Quantum Max Cut on a graph with 8 vertices and 15 edges, with weights

On 8 qubits, hᵢⱼ = (1 − SWAPᵢⱼ)/2 projects on a singlet. Bound the top eigenvalue λ of Σ w hᵢⱼ over the 15 edges:
w = 3 on 1–2, 1–4, 1–8, 5–6, 5–7, 6–7
w = 2 on 2–6, 4–5, 7–8
w = 1 on 2–3, 2–5, 3–4, 3–8, 4–7, 6–8

Bounds are rounded outwards (lower ones down, upper ones up). Percentages come from the printed bounds, and the share of λ that the matching achieves is rounded down.

Any state's score bounds λ from below. A maximum cut, {1,3,6,7} | {2,4,5,8}, misses 2–5, 4–5, 6–7, and scores 24/2 as a product state. Singlets on the matching 1–8, 2–3, 4–5, 6–7 leave 1/4 on the other edges, and score 9 + 21/4 = 14.25.

From above, a star of d edges has Σh ≤ (d+1)/2, so the positive parts of 2⟨h⟩ − 1 form a fractional matching. Its dual, yᵢ + yⱼ ≥ w with y = 5/2 on {1}, 3/2 on {5,6,7} and 1/2 on {2,3,4,8}, gives λ ≤ (30 + 9)/2 = 19.5.

Squares of Hermitian operators are nonnegative, and expand by h² = h and {hᵢⱼ, hᵢₖ} = (hᵢⱼ + hᵢₖ − hⱼₖ)/2. Images are under the 3 symmetries generated by (2 4 8)(5 7 6).
  (2 − (h₁₂ + h₁₄ + h₁₈))² = 4 − 2(h₁₂ + h₁₄ + h₁₈) − 0.5(h₂₄ + h₂₈ + h₄₈), weight 6
  (2 − (h₁₂ + h₂₃ + h₂₆))² = 4 − 2(h₁₂ + h₂₃ + h₂₆) − 0.5(h₁₃ + h₁₆ + h₃₆), weight 3, 3 images
  (3 − 2(h₂₅ + h₂₆ + h₅₆))² = 9 − 6(h₂₅ + h₂₆ + h₅₆), weight 1, 3 images
  (3 − 2(h₅₆ + h₅₇ + h₆₇))² = 9 − 6(h₅₆ + h₅₇ + h₆₇), weight 2
The weighted sum is ≥ 0, with constant 6×4 + 3×3×4 + 3×9 + 2×9 = 105. Dropping non-edges, each coefficient of −h should reach 6w:
  1–2, 1–4, 1–8: 6×2 + 3×2 = 18
  2–3, 3–4, 3–8: 3×2 = 6
  2–5, 4–7, 6–8: 6
  2–6, 4–5, 7–8: 3×2 + 6 = 12
  5–6, 5–7, 6–7: 6 + 2×6 = 18
So λ ≤ 105/6 = 17.5.

Diagonalization certifies 16.30107 ≤ λ ≤ 16.30108. Measured from the lower end, the stars are 20% off and these squares 7.4%. At level k of a hierarchy, a semidefinite program finds the best sum of squares of degree-k polynomials in Paulis or swaps:
  Pauli level 1 (10 moments): λ ≤ 21.5988, 32% off
  swap level 1 (80 moments): λ ≤ 16.5588, 1.6% off
  Pauli level 2 (80 moments): λ ≤ 16.3947, 0.57% off
  swap level 1 plus products of two edges (225 moments, 0.4 s): λ ≤ 16.30108, <0.001% off

Uncertified ⟨h⟩ at swap level 1 (in brackets, one of several top eigenstates, symmetrized), for one edge of each symmetry class: 0.64 (0.65) on 1–2, 0.59 (0.65) on 2–3, 0.32 (0.37) on 2–5, 0.59 (0.48) on 2–6, 0.50 (0.50) on 5–6. The relaxation puts 7.620 on the 21 pairs within {1,2,4…8}, where a total spin ≥ 1/2 allows (7 − 1)(7 + 3)/8 = 7.5. That constraint alone gives 16.4899, closing 27% of the gap.

Total spin 4 scores 0. For each lower total spin S, the top eigenvalue, and its bound from swap level 1 with ⟨hS²⟩ = S(S+1)⟨h⟩ imposed:
  S = 3, irrep [7,1], dimension 8 − 1 = 7: x/2 ≈ 6.886, where x² − 19x + 72 = 0; bound 6.905
  S = 2, irrep [6,2], dimension 28 − 8 = 20: 12.546; bound 12.679
  S = 1, irrep [5,3], dimension 56 − 28 = 28: 15.119; bound 15.430
  S = 0, irrep [4,4], dimension 70 − 56 = 14: x/2 ≈ 16.301, where x⁴ − 87x³ + 2713x² − 35660x + 163984 = 0; bound 16.416
Only S = 0 has a bound reaching λ.

By the printed squares alone, the matching achieves 14.25/17.5 ≥ 81.4% of λ.